LiH₃⁵⁺ as a kite: a lower bound from the local energy of a combination of Slater functions

An electron moves around these fixed nuclei, with positions (x, y, z) in bohr:
  1: charge 3 at (0.084, 0, 0)
  2: charge 1 at (−0.996, 0, 0)
  3: charge 1 at (−0.636, 0.36, 0)
  4: charge 1 at (−0.636, −0.36, 0)
E is the ground-state energy. In atomic units, without the constant repulsion between the nuclei, H = −∇²/2 + V, where V is the sum over the nuclei of −(charge)/(distance from the nucleus). Write Δ for ∇².
A variational calculation with many Gaussians gives E ≈ −8.184 (computed). The task is to prove a lower bound without a basis set.

Terms that are alike share a coefficient, and are written as sums:
  Σ is over all the nuclei
  Σ_A is over nucleus 1
  Σ_C is over nuclei 3 and 4
  Σ_K is over the pairs (2, 3) and (2, 4), 0.51 apart
  Σ_L is over the pair (3, 4), 0.72 apart
  Σ_M is over the pairs (1, 3) and (1, 4), 0.80 apart
  Σ_N is over the pair (1, 2), 1.1 apart
  Σ_T is over the triple (2, 3, 4)
  Σ_U is over the triple (1, 3, 4)
Inside a sum, a, b and d are the electron's distances from the first, second and third nucleus. So |∇a| = 1 and Δa = 2/a, and c = ∇a·∇b is the cosine of the angle between the directions to the two nuclei. Also r² = x² + y² + z².

For a positive function P, which may have cusps but no kink across a surface, the local energy of φ = P is
  W = Hφ/φ = V − ΔP/(2P).
For any state ψ, integration by parts gives ⟨ψ|H − W|ψ⟩ = ∫|∇ψ − ψ∇φ/φ|²/2 ≥ 0, so E ≥ inf W (Barta's inequality). If P is a linear combination of fixed functions, W ≥ a given bound is one linear constraint on the coefficients for each point, so the best bound comes from linear programs, and needs no integrals. Only a few constraints are active. Adding a multiple of f to P changes W at the rate ((V − W)f − Δf/2)/P. The sum of these rates, weighted by the active constraints' Lagrange multipliers, is the rate at which the best bound starts to change, so it gives the coefficient's sign. The exception is an f that outgrows P far away, as a negative coefficient would then make P negative. Limits are for ε → 0⁺. Where W diverges, the constraint is that its leading coefficient is not negative, and the rates are those of that coefficient. The rates use the printed coefficients. Multipliers and optimized values are only computed. The multipliers add up to 1, apart from those where W diverges, and negligible ones are left out. “Proved” means that P > 0 and W ≥ the bound were verified for all configurations by interval arithmetic on boxes, with 1/r as a coordinate far away, and with each pole bounded through its coefficient. Proved bounds are rounded down, and the gaps and their percentages come from the bounds and E as printed.

Far away, W tends to −k²/2 if P falls off as exp(−kr), so the bound can only approach E if k ≤ √(−2E) ≈ 4.05. Start with equal orbitals on all the nuclei, P = Σ(exp(−3.5a)). At a nucleus, W has a pole with coefficient 3.5/P minus the charge. For one nucleus of each kind:
  nucleus 1: P ≈ 1.142, coefficient 0.065
  nucleus 2: P ≈ 1.359, coefficient 1.575
  nucleus 3: P ≈ 1.309, coefficient 1.674
No pole is negative, and E ≥ −12.3 is proved, which leaves a gap of 4.1 to the computed E. W is lowest at (−0.17, 0, 0), 0.25 from nucleus 1, which is constraint (1).

Each new term comes from a scan of simple ones, with exponents and constants sized from the variational calculation. Every candidate in turn is added, with all the coefficients roughly optimized, and is set aside if that fails or makes them very large. One of the rest is picked by how close its bound comes to the computed E, with a penalty for a long formula. The other candidates shown are sampled afterwards, favouring those that gain, but leaving out any that beat it or nearly tie. Pairs of the candidates shown are tried too, though some may be skipped. A pair is kept only if it looks clearly better than those tried that include the term picked and have no tiny coefficient. The search also tries dropping a term that it added earlier. These tries are reported only when they are adopted.

Round 1. About 140 candidates are tried for a term βf, including these:
  f = Σ_U(exp(−1.2a − 1.2b − 1.2d)).
  f = Σ_K(b² exp(−3.5a)), Δf = Σ_K((6 − 7b²/a + 12.25b² − 14bc) exp(−3.5a)). It outgrows P far away, so β ≥ 0.
  f = Σ_K(b exp(−3.5a)), Δf = Σ_K((2/b − 7b/a + 12.25b − 7c) exp(−3.5a)). It outgrows P far away, so β ≥ 0.
  f = Σ_M((a² − b²) exp(−6a)), Δf = Σ_M((−36a + 12b²/a + 36a² − 36b² + 24bc) exp(−6a)).
  f = Σ_N(exp(−3.5a)/(0.5 + b)), Δf = Σ_N((−7/(a(0.5 + b)) + 12.25/(0.5 + b) − 2/(b(0.5 + b)²) + 7c/(0.5 + b)² + 2/(0.5 + b)³) exp(−3.5a)).
  f = Σ_N(exp(−1.75a − 1.75b)), Δf = Σ_N((−3.5/a − 3.5/b + 6.125(1 + c)) exp(−1.75a − 1.75b)).
  f = Σ_M((a² − b²) exp(−10a)), Δf = Σ_M((−60a + 20b²/a + 100a² − 100b² + 40bc) exp(−10a)).
With all the coefficients optimized again:
  f | rate at (1) | best β | bound
  Σ_U(exp(−1.2a − 1.2b − 1.2d)) | 1.1 | 0.28 | −12.0
  Σ_K(b² exp(−3.5a)) | −0.28 | no gain (meaning under about 1% of what is left to gain)
  Σ_K(b exp(−3.5a)) | −0.38 | no gain
  Σ_M((a² − b²) exp(−6a)) | 5.0 | 0.019 | −12.2
  Σ_N(exp(−3.5a)/(0.5 + b)) | 2.8 | 8.5 | −9.4
  Σ_N(exp(−1.75a − 1.75b)) | 1.0 | 0.39 | −11.9
  Σ_M((a² − b²) exp(−10a)) | 4.1 | no gain
Keep Σ_N(exp(−3.5a)/(0.5 + b)), so that P = Σ(exp(−3.5a)) + β Σ_N(exp(−3.5a)/(0.5 + b)).
With β = 8, E ≥ −9.38 is proved, which leaves a gap of 1.2.
At the optimum, the active constraint is:
  (1) (−0.5, 0, 0.5), 0.63 from nuclei 3 and 4: multiplier 1

Round 2. About 140 candidates are tried for a term γf, including these:
  f = Σ_M(exp(−3a − 3b)), Δf = Σ_M((−6/a − 6/b + 18 + 18c) exp(−3a − 3b)).
  f = Σ_M(exp(−5a − 5b)), Δf = Σ_M((−10/a − 10/b + 50 + 50c) exp(−5a − 5b)).
  f = Σ_N(ab exp(−3a − 3b)), Δf = Σ_N((2a/b + 2b/a − 6a(2 + c) − 6b(2 + c) + 2c + 18ab(1 + c)) exp(−3a − 3b)).
  f = Σ_C(a exp(−3.5a)), Δf = Σ_C((2/a − 14 + 12.25a) exp(−3.5a)). It outgrows P far away, so γ ≥ 0.
With all the coefficients optimized again:
  f | rate at (1) | best γ | bound
  Σ_M(exp(−3a − 3b)) | −0.096 | no gain
  Σ_M(exp(−5a − 5b)) | −0.041 | −0.33 | −9.36
  Σ_N(ab exp(−3a − 3b)) | 0.037 | 40 | −8.72
  Σ_C(a exp(−3.5a)) | 0.56 | 1.6 | −9.02
Keep Σ_N(ab exp(−3a − 3b)), so that P = Σ(exp(−3.5a)) + β Σ_N(exp(−3.5a)/(0.5 + b)) + γ Σ_N(ab exp(−3a − 3b)).
With γ = 40 and β = 5.2, E ≥ −8.73 is proved, which leaves a gap of 0.55.
At the optimum, the active constraints are:
  (1) (−0.04, 0, 1.21), 1.2 from nucleus 1: multiplier 0.65
  (2) (−0.1, 0.37, 0), 0.41 from nucleus 1: multiplier 0.35
  (3) (0.084 + ε, 0, 0), on nucleus 1: the coefficient of 1/ε in W, multiplier 0.05

Round 3. About 140 candidates are tried for a term δf, including these:
  f = Σ_C(exp(−3.5a)/(1 + a)), Δf = Σ_C((−7/(a(1 + a)) + 12.25/(1 + a) − 2/(a(1 + a)²) + 7/(1 + a)² + 2/(1 + a)³) exp(−3.5a)).
  f = Σ_M((a + b) exp(−1.75a − 1.75b)), Δf = Σ_M((2/a − 3.5(a + b)/a + 2/b − 3.5(a + b)/b − 7(1 + c) + 6.125(1 + c)(a + b)) exp(−1.75a − 1.75b)). It outgrows P far away, so δ ≥ 0.
  f = Σ_N(exp(−0.7a − 2.8b)), Δf = Σ_N((−1.4/a − 5.6/b + 0.49(17 + 8c)) exp(−0.7a − 2.8b)).
  f = Σ_M(exp(−2.8a − 0.7b)), Δf = Σ_M((−5.6/a − 1.4/b + 0.49(17 + 8c)) exp(−2.8a − 0.7b)).
With all the coefficients optimized again:
  f | rates at (1), (2), (3) | weighted sum | best δ | bound
  Σ_C(exp(−3.5a)/(1 + a)) | −0.055, −0.32, −0.045 | −0.15 | −0.49 | −8.63
  Σ_M((a + b) exp(−1.75a − 1.75b)) | 1.9, 0.12, −0.22 | 1.3 | 0.17 | −8.62
  Σ_N(exp(−0.7a − 2.8b)) | 0.064, −0.064, −0.025 | 0.018 | no gain
  Σ_M(exp(−2.8a − 0.7b)) | 0.34, 0.30, −0.053 | 0.32 | 0.67 | −8.60
Keep Σ_M(exp(−2.8a − 0.7b)), so that P = Σ(exp(−3.5a)) + β Σ_N(exp(−3.5a)/(0.5 + b)) + γ Σ_N(ab exp(−3a − 3b)) + δ Σ_M(exp(−2.8a − 0.7b)).
With δ = 0.7, γ = 40 and β = 6, E ≥ −8.61 is proved, which leaves a gap of 0.43.
At the optimum, the active constraints are:
  (1) (0.3, 0, 0), 0.22 from nucleus 1: multiplier 0.7
  (2) (−0.02, 0.57, 0), 0.58 from nucleus 1: multiplier 0.3

Round 4. So far k = 3.5. Try other values in P = Σ(exp(−ka)) + β Σ_N(exp(−ka)/(0.5 + b)) + γ Σ_N(ab exp(−3a − 3b)) + δ Σ_M(exp(−0.8ka − 0.2kb)), optimizing the coefficients for each:
  k = 2.9: −9.32
  k = 3.2: −8.80
  k = 3.5: −8.60
  k = 3.8: −8.99
  k = 4: −9.42
So k stays at 3.5.

Round 5. About 140 candidates are tried for a term ηf, including these:
  f = Σ_L(exp(−3.5b)/(1 + a) + exp(−3.5a)/(1 + b)), Δf = Σ_L((−7/(a(1 + b)) + 12.25/(1 + b) − 2/(b(1 + b)²) + 7c/(1 + b)² + 2/(1 + b)³) exp(−3.5a) + (−7/(b(1 + a)) + 12.25/(1 + a) − 2/(a(1 + a)²) + 7c/(1 + a)² + 2/(1 + a)³) exp(−3.5b)).
  f = Σ_M(ab exp(−3a − 3b)), Δf = Σ_M((2a/b + 2b/a − 6a(2 + c) − 6b(2 + c) + 2c + 18ab(1 + c)) exp(−3a − 3b)).
  f = Σ_N(b² exp(−3.5a)), Δf = Σ_N((6 − 7b²/a + 12.25b² − 14bc) exp(−3.5a)). It outgrows P far away, so η ≥ 0.
  f = Σ_C(a² exp(−3.5a)), Δf = Σ_C((6 − 21a + 12.25a²) exp(−3.5a)). It outgrows P far away, so η ≥ 0.
  f = Σ_K((a + b) exp(−1.75a − 1.75b)), Δf = Σ_K((2/a − 3.5(a + b)/a + 2/b − 3.5(a + b)/b − 7(1 + c) + 6.125(1 + c)(a + b)) exp(−1.75a − 1.75b)). It outgrows P far away, so η ≥ 0.
  f = Σ_L(exp(−3.5b)/(0.5 + a) + exp(−3.5a)/(0.5 + b)), Δf = Σ_L((−7/(a(0.5 + b)) + 12.25/(0.5 + b) − 2/(b(0.5 + b)²) + 7c/(0.5 + b)² + 2/(0.5 + b)³) exp(−3.5a) + (−7/(b(0.5 + a)) + 12.25/(0.5 + a) − 2/(a(0.5 + a)²) + 7c/(0.5 + a)² + 2/(0.5 + a)³) exp(−3.5b)).
  f = Σ_M((a² − b²) exp(−6a)).
With all the coefficients optimized again:
  f | rates at (1), (2) | weighted sum | best η | bound
  Σ_L(exp(−3.5b)/(1 + a) + exp(−3.5a)/(1 + b)) | −0.13, −0.13 | −0.13 | −0.26 | −8.57
  Σ_M(ab exp(−3a − 3b)) | −0.011, 0.049 | 0.007 | 3.2 | −8.58
  Σ_N(b² exp(−3.5a)) | 1.7, −0.037 | 1.2 | 0.11 | −8.52
  Σ_C(a² exp(−3.5a)) | −0.15, 0.15 | −0.06 | no gain
  Σ_K((a + b) exp(−1.75a − 1.75b)) | −0.27, 0.040 | −0.18 | no gain
  Σ_L(exp(−3.5b)/(0.5 + a) + exp(−3.5a)/(0.5 + b)) | −0.19, −0.21 | −0.20 | −0.13 | −8.58
  Σ_M((a² − b²) exp(−6a)) | −2.2, 0.31 | −1.4 | −0.073 | −8.50
Keep Σ_M((a² − b²) exp(−6a)), so that P = Σ(exp(−3.5a)) + β Σ_N(exp(−3.5a)/(0.5 + b)) + γ Σ_N(ab exp(−3a − 3b)) + δ Σ_M(exp(−2.8a − 0.7b)) + η Σ_M((a² − b²) exp(−6a)).
With η = −0.08, δ = 1.1, γ = 40 and β = 5.1, E ≥ −8.51 is proved, which leaves a gap of 0.33.
At the optimum, the active constraints are:
  (1) (−0.02, 0.51, 0), 0.52 from nucleus 1: multiplier 0.61
  (2) (−0.77, 0, 0), 0.23 from nucleus 2: multiplier 0.28
  (3) (0.29, 0.06, 0), 0.21 from nucleus 1: multiplier 0.11

Round 6. About 140 candidates are tried for a term ζf, including these:
  f = Σ_M(ab exp(−3a − 3b)).
  f = Σ_L((a − b) exp(−3.5a) + (b − a) exp(−3.5b)), Δf = Σ_L((2/a − 2/b − 14 + 7b/a + 12.25a − 12.25b + 7c) exp(−3.5a) + (−2/a + 2/b − 14 + 7a/b − 12.25a + 12.25b + 7c) exp(−3.5b)).
  f = Σ_M(exp(−1.75a − 1.75b)/(a + b)), Δf = Σ_M((−3.5/(a(a + b)) − 3.5/(b(a + b)) + 6.125(1 + c)/(a + b) − 2/(a(a + b)²) − 2/(b(a + b)²) + 7(1 + c)/(a + b)² + 4(1 + c)/(a + b)³) exp(−1.75a − 1.75b)).
  f = Σ_L(ab exp(−1.75a − 1.75b)), Δf = Σ_L((2a/b + 2b/a − 3.5a(2 + c) − 3.5b(2 + c) + 2c + 6.125ab(1 + c)) exp(−1.75a − 1.75b)). It outgrows P far away, so ζ ≥ 0.
With all the coefficients optimized again:
  f | rates at (1), (2), (3) | weighted sum | best ζ | bound
  Σ_M(ab exp(−3a − 3b)) | 0.045, 0.0052, −0.013 | 0.027 | 1.8 | −8.47
  Σ_L((a − b) exp(−3.5a) + (b − a) exp(−3.5b)) | 0.065, 1.7, 0.022 | 0.52 | 0.31 | −8.41
  Σ_M(exp(−1.75a − 1.75b)/(a + b)) | −0.072, −0.47, −0.57 | −0.24 | −0.021 | −8.50
  Σ_L(ab exp(−1.75a − 1.75b)) | 0.042, −0.052, −0.077 | 0.0026 | no gain
Keep Σ_L((a − b) exp(−3.5a) + (b − a) exp(−3.5b)), so that P = Σ(exp(−3.5a)) + β Σ_N(exp(−3.5a)/(0.5 + b)) + γ Σ_N(ab exp(−3a − 3b)) + δ Σ_M(exp(−2.8a − 0.7b)) + η Σ_M((a² − b²) exp(−6a)) + ζ Σ_L((a − b) exp(−3.5a) + (b − a) exp(−3.5b)).
With ζ = 0.3, η = −0.2, δ = 2.3, γ = 36 and β = 4.2, E ≥ −8.42 is proved, which leaves a gap of 0.24.
At the optimum, the active constraints are:
  (1) (−0.34, 0.38, 0), 0.30 from nucleus 3: multiplier 0.72
  (2) (0.06, 0, 0.13), 0.13 from nucleus 1: multiplier 0.19
  (3) (−0.77, 0, 0), 0.23 from nucleus 2: multiplier 0.09

Round 7. About 130 candidates are tried for a term κf, including these:
  f = Σ_M(exp(−3.5a − 1.75b)), Δf = Σ_M((−7/a − 3.5/b + 3.0625(5 + 4c)) exp(−3.5a − 1.75b)).
  f = Σ_M((b² − a²) exp(−6b)), Δf = Σ_M((12a²/b − 36b − 36a² + 24ac + 36b²) exp(−6b)).
  f = Σ_K((b − a) exp(−3.5b)), Δf = Σ_K((−2/a + 2/b − 14 + 7a/b − 12.25a + 12.25b + 7c) exp(−3.5b)).
  f = Σ_T((a + b + d) exp(−1.2a − 1.2b − 1.2d)).
  f = Σ_K(exp(−1.75a − 1.75b)/(a + b)), Δf = Σ_K((−3.5/(a(a + b)) − 3.5/(b(a + b)) + 6.125(1 + c)/(a + b) − 2/(a(a + b)²) − 2/(b(a + b)²) + 7(1 + c)/(a + b)² + 4(1 + c)/(a + b)³) exp(−1.75a − 1.75b)).
  f = Σ_M(a² exp(−3.5b)), Δf = Σ_M((6 − 7a²/b + 12.25a² − 14ac) exp(−3.5b)). It outgrows P far away, so κ ≥ 0.
  f = Σ_A(a³ exp(−3.5a)), Δf = Σ_A((12a − 28a² + 12.25a³) exp(−3.5a)). It outgrows P far away, so κ ≥ 0.
With all the coefficients optimized again:
  f | rates at (1), (2), (3) | weighted sum | best κ | bound
  Σ_M(exp(−3.5a − 1.75b)) | 0.17, 0.23, −0.16 | 0.15 | 0.22 | −8.391
  Σ_M((b² − a²) exp(−6b)) | 0.74, −0.029, 0.54 | 0.58 | 0.13 | −8.356
  Σ_K((b − a) exp(−3.5b)) | −0.52, 0.15, 1.7 | −0.19 | −0.28 | −8.378
  Σ_T((a + b + d) exp(−1.2a − 1.2b − 1.2d)) | 0.061, −0.41, −0.45 | −0.074 | −0.22 | −8.393
  Σ_K(exp(−1.75a − 1.75b)/(a + b)) | −0.59, −0.21, 5.8 | 0.057 | no gain
  Σ_M(a² exp(−3.5b)) | −0.97, −0.091, −0.60 | −0.77 | no gain
  Σ_A(a³ exp(−3.5a)) | −0.036, −0.084, −0.044 | −0.046 | no gain
Keep Σ_M((b² − a²) exp(−6b)), so that P = Σ(exp(−3.5a)) + β Σ_N(exp(−3.5a)/(0.5 + b)) + γ Σ_N(ab exp(−3a − 3b)) + δ Σ_M(exp(−2.8a − 0.7b)) + η Σ_M((a² − b²) exp(−6a)) + ζ Σ_L((a − b) exp(−3.5a) + (b − a) exp(−3.5b)) + κ Σ_M((b² − a²) exp(−6b)).
With κ = 0.13, ζ = 0.36, η = −0.3, δ = 2.8, γ = 29 and β = 3.5, E ≥ −8.362 is proved, which leaves a gap of 0.18.

In all, P = Σ(exp(−3.5a)) + 3.5 Σ_N(exp(−3.5a)/(0.5 + b)) + 29 Σ_N(ab exp(−3a − 3b)) + 2.8 Σ_M(exp(−2.8a − 0.7b)) − 0.3 Σ_M((a² − b²) exp(−6a)) + 0.36 Σ_L((a − b) exp(−3.5a) + (b − a) exp(−3.5b)) + 0.13 Σ_M((b² − a²) exp(−6b))
gives E ≥ −8.362. The gap is 2.2% of the binding energy, −E.